Ground state of a quantum graph with one independent loop and four Dirichlet ends

The wires are AB, AC, BE, CD, CF, DG, DH, EH, AO, BO, EO, HO of length 1. On each, the Hamiltonian is −d²/dx². At an end marked O, ψ = 0. At the vertices A to H, ψ is continuous and its outgoing slopes add up to zero. Bound the lowest level λ₁.

Bounds are rounded outwards (lower ones down, upper ones up), and the tabulated energies are rounded up. Gaps come from the printed bounds.

The total length is 12, and cutting CF or DG would isolate a part from O, so rearrangement onto an interval with one free end gives λ₁ ≥ π²/576 ≥ 0.0171.

The torsion function w solves −w″ = 1. Its vertex values, named after the vertices, obey Σ(own − neighbour's)/ℓ = Σℓ/2, summed over a vertex's wires, of lengths ℓ:

6A − 2B − 2C = 3
−2A + 6B − 2E = 3
−2A + 6C − 2D − 2F = 3
−2C + 6D − 2G − 2H = 3
−2B + 6E − 2H = 3
−2C + 2F = 1
−2D + 2G = 1
−2D − 2E + 6H = 3

So (A, B, C, D, E, F, G, H) = (17, 13, 29, 29, 13, 32, 32, 17)/6.

wire | ℓ | w, with x from the first end | maximum | ∫w | ∫w²
AB | 1 | 17/6 − x/6 − x²/2 | 17/6 at A | 31/12 | 6.71
AC | 1 | 17/6 + 5x/2 − x²/2 | 29/6 at C | 47/12 | 15.68
BE | 1 | 13/6 + x/2 − x²/2 | 55/24 at x = 1/2 | 9/4 | 5.06
CD | 1 | 29/6 + x/2 − x²/2 | 119/24 at x = 1/2 | 59/12 | 24.18
CF | 1 | 29/6 + x − x²/2 | 16/3 at F | 31/6 | 26.72
DG | 1 | 29/6 + x − x²/2 | 16/3 at G | 31/6 | 26.72
DH | 1 | 29/6 − 3x/2 − x²/2 | 29/6 at D | 47/12 | 15.68
EH | 1 | 13/6 + 7x/6 − x²/2 | 17/6 at H | 31/12 | 6.71
AO | 1 | 17/6 − 7x/3 − x²/2 | 17/6 at A | 3/2 | 2.92
BO | 1 | 13/6 − 5x/3 − x²/2 | 13/6 at B | 7/6 | 1.75
EO | 1 | 13/6 − 5x/3 − x²/2 | 13/6 at E | 7/6 | 1.75
HO | 1 | 17/6 − 7x/3 − x²/2 | 17/6 at H | 3/2 | 2.92

For a positive function, the least value of −w″/w is a lower bound (Barta), so λ₁ ≥ 1/max w ≥ 0.1875. As a trial state, w gives λ₁ ≤ ∫w/∫w² ≈ 35.83/136.8, at most 0.2620.

A bound on λ₂ comes from the trace of the Green function. Between vertices it is the inverse R of the conductance matrix, and 87R has the lower triangle

A: 47
B: 19 41
C: 35 16 89
D: 23 13 56 89
E: 10 17 13 16 41
F: 35 16 89 56 13 176
G: 23 13 56 89 16 56 176
H: 11 10 23 35 19 23 35 47

Setting ψ = 0 at all vertices lowers no level, and reduces Σ1/λₙ by T = Σℓ(Rᵤᵤ + Rᵤᵥ + Rᵥᵥ)/3 = (107 + 171 + 99 + 234 + 354 + 354 + 171 + 107 + 47 + 41 + 41 + 47)/261 = 197/29. It leaves the lowest levels π² and π². So 1/λ₁ ≤ T + 1/π², or λ₁ ≥ 0.1450, and 1/λ₂ ≤ T + 2/π² − 1/0.2620, or λ₂ ≥ 0.314.

With more digits, the energy of w is 35.833/136.79 ≈ 0.2620, and its variance is 12/136.79 − 0.2620² ≈ 0.0191. Temple's bound is 0.2620 − 0.0191/(0.314 − 0.2620), which leaves nothing. Each further step solves −v″ = w and replaces w by v. The table gives its energy and variance, and Temple's bound both with λ₂ ≥ 0.314 and with λ₂ ≥ 0.989, which an exact count of levels proves.

step | upper | variance | lower, with 0.314 | with 0.989 | smaller gap/upper | time so far
1 | 0.26196 | 0.0191 | no bound | 0.2356 | 10% | <1 ms
2 | 0.24993 | 0.00053 | 0.24165 | 0.24921 | 0.29% | 2 ms
3 | 0.249352 | 2.616×10⁻⁵ | 0.248947 | 0.249316 | 0.014% | 3 ms
4 | 0.24932313 | 1.3×10⁻⁶ | 0.2493030 | 0.2493213 | 0.00073% | 6 ms